24 particles with the Coulomb repulsion 1/r in a periodic 2D cell

24 identical classical particles lie in a periodic cell of area 24, which is a 60° rhombus. They and their images interact by v(r) = 1/r, in a uniform neutralizing background. Enclose e₀, the least value of the energy per particle e.

Bounds, including those on the frustration, are rounded outwards (lower ones down, upper ones up) after allowing for numerical error, which can move even a round value. Gaps come from the printed bounds.

The edges are 5.264, 5.264, and the wave exp(2πik·x) with indices (n₁ n₂) has k² = q/20.785, where q = n₁² + n₂² − n₁n₂. Take Ewald's split v = s + w with s = erfc(√π r)/r, and let a hat denote the Fourier transform. Then e = b + ½ Σ s(r) + ½ Σ m ŵ(k). The first sum is over a particle's partners and images, averaged over particles, and the second over k ≠ 0, with m = |Σ exp(2πik·x)|²/576. The constant is b = [−ŝ(0) − w(0)]/2 = −2. Both sums are nonnegative, so e₀ ≥ −2.0001.

A Bravais lattice fits if its reciprocal basis has integer indices with determinant ±24. The best found are:
basis | q | first three r (partners) | ½ Σ s | ½ Σ m ŵ | e, at most
(5 2) (3 6) | 19, 27 | 0.956 (2), 1.14 (2), 1.161 (2) | 0.024192 | 0.024192 | −1.95161
(1 5) (5 1) | 21, 21 | 1.005 (4), 1.316 (2), 1.52 (2) | 0.02421 | 0.02421 | −1.95158
(4 0) (1 6) | 16, 31 | 0.877 (2), 1.221 (4), 1.741 (4) | 0.0354 | 0.0354 | −1.9292
(4 0) (2 6) | 16, 28 | 0.877 (2), 1.161 (2), 1.316 (2) | 0.0357 | 0.0357 | −1.9286
The best of 304 numerical descents is lower by 0.00178. A particle's nearest partners average 1.5 at 0.98–0.99, 0.5 at 1.00, 0.5 at 1.04, 0.5 at 1.07, 0.5 at 1.10 and 0.5 at 1.11, and its verified energy gives e₀ ≤ −1.95339.

Following Delsarte and Yudin, move a function g(x) = Σ g_k cos(2πk·x)/24 from the first sum to the second. Both stay nonnegative if g lies below s summed over images and g_k ≥ −ŵ(k), and the bound rises by [g₀ − g(0)]/2. Linear programs find g, and Taylor bounds on boxes prove the inequality. Gaps are relative to the 0.0466 between b and the upper bound. Unused waves have g_k = 0, so their ½ Σ m ŵ is dropped, which is listed for the best trial on the same scale. The relaxed (dual) optimum can give an unused wave an impossible m ≤ −0.002, and the first with k² < 5.5 is named.
q up to | waves | lower bound | gap | dropped | violated | seconds
4 | 18 | −1.9974 | 94% | 50% | m(3 2) = −0.29 | 0.08
13 | 54 | −1.9827 | 63% | 46% | m(4 4) = −0.36 | 0.2
21 | 84 | −1.9762 | 49% | 22% | m(6 5) = −0.057 | 0.1
43 | 162 | −1.95999 | 14% | under 0.1% | m(7 7) = −0.13 | 0.2
67 | 252 | −1.95961 | 13% | under 0.1% | m(9 8) = −0.013 | 0.3
103 | 378 | −1.95957 | 13% | under 0.1% | m(12 6) = −0.034 | 0.4
So −1.95957 ≤ e₀ ≤ −1.95339.

Some waves of the best certificate, with m averaged over those related by symmetry (uncertified; 0 means zero within the solvers' tolerance):
indices | number | q | k | ŵ | ŵ + g_k | m, relaxed | m, trial
(1 1) | 6 | 1 | 0.219 | 2.66 | 2.66 | 0 | 2×10⁻⁵
(2 1) | 6 | 3 | 0.380 | 0.897 | 0.880 | 0 | 0.0001
(2 2) | 6 | 4 | 0.439 | 0.619 | 0.599 | 0 | 0.0001
(3 2) | 12 | 7 | 0.580 | 0.251 | 0.220 | 0 | 0.00038
(3 3) | 6 | 9 | 0.658 | 0.151 | 0.119 | 0 | 0.00052
(4 2) | 6 | 12 | 0.760 | 0.0748 | 0.0464 | 0 | 0.0012
(4 3) | 12 | 13 | 0.791 | 0.0600 | 0.0327 | 0 | 0.0024
(4 4) | 6 | 16 | 0.877 | 0.0318 | 0.00722 | 0 | 0.0094
(5 3) | 12 | 19 | 0.956 | 0.0173 | 0 | 0.00097 | 0.030
(5 4) | 12 | 21 | 1.005 | 0.0117 | 0 | 0.11 | 0.10
(5 5) | 6 | 25 | 1.097 | 0.00545 | 0 | 0.75 | 0.56
(6 3) | 6 | 27 | 1.140 | 0.00375 | 0 | 0.034 | 0.019
(6 4) | 12 | 28 | 1.161 | 0.00312 | 0 | 0.0072 | 0.020
(6 5) | 12 | 31 | 1.221 | 0.00180 | 0.00014 | 0 | 0.025
(6 6) | 6 | 36 | 1.316 | 0.000738 | 0.0027 | 0 | 0.0058
Over all waves, and from unrounded values, the trial's ½ Σ (ŵ + g_k) m is 44% of the gap, with 8% from (3 2), and its pairs' s − g is the rest.

The infinite triangular crystal has e = −1.960516. This cell provably frustrates it, by between 0.00094 and 0.0072 per particle.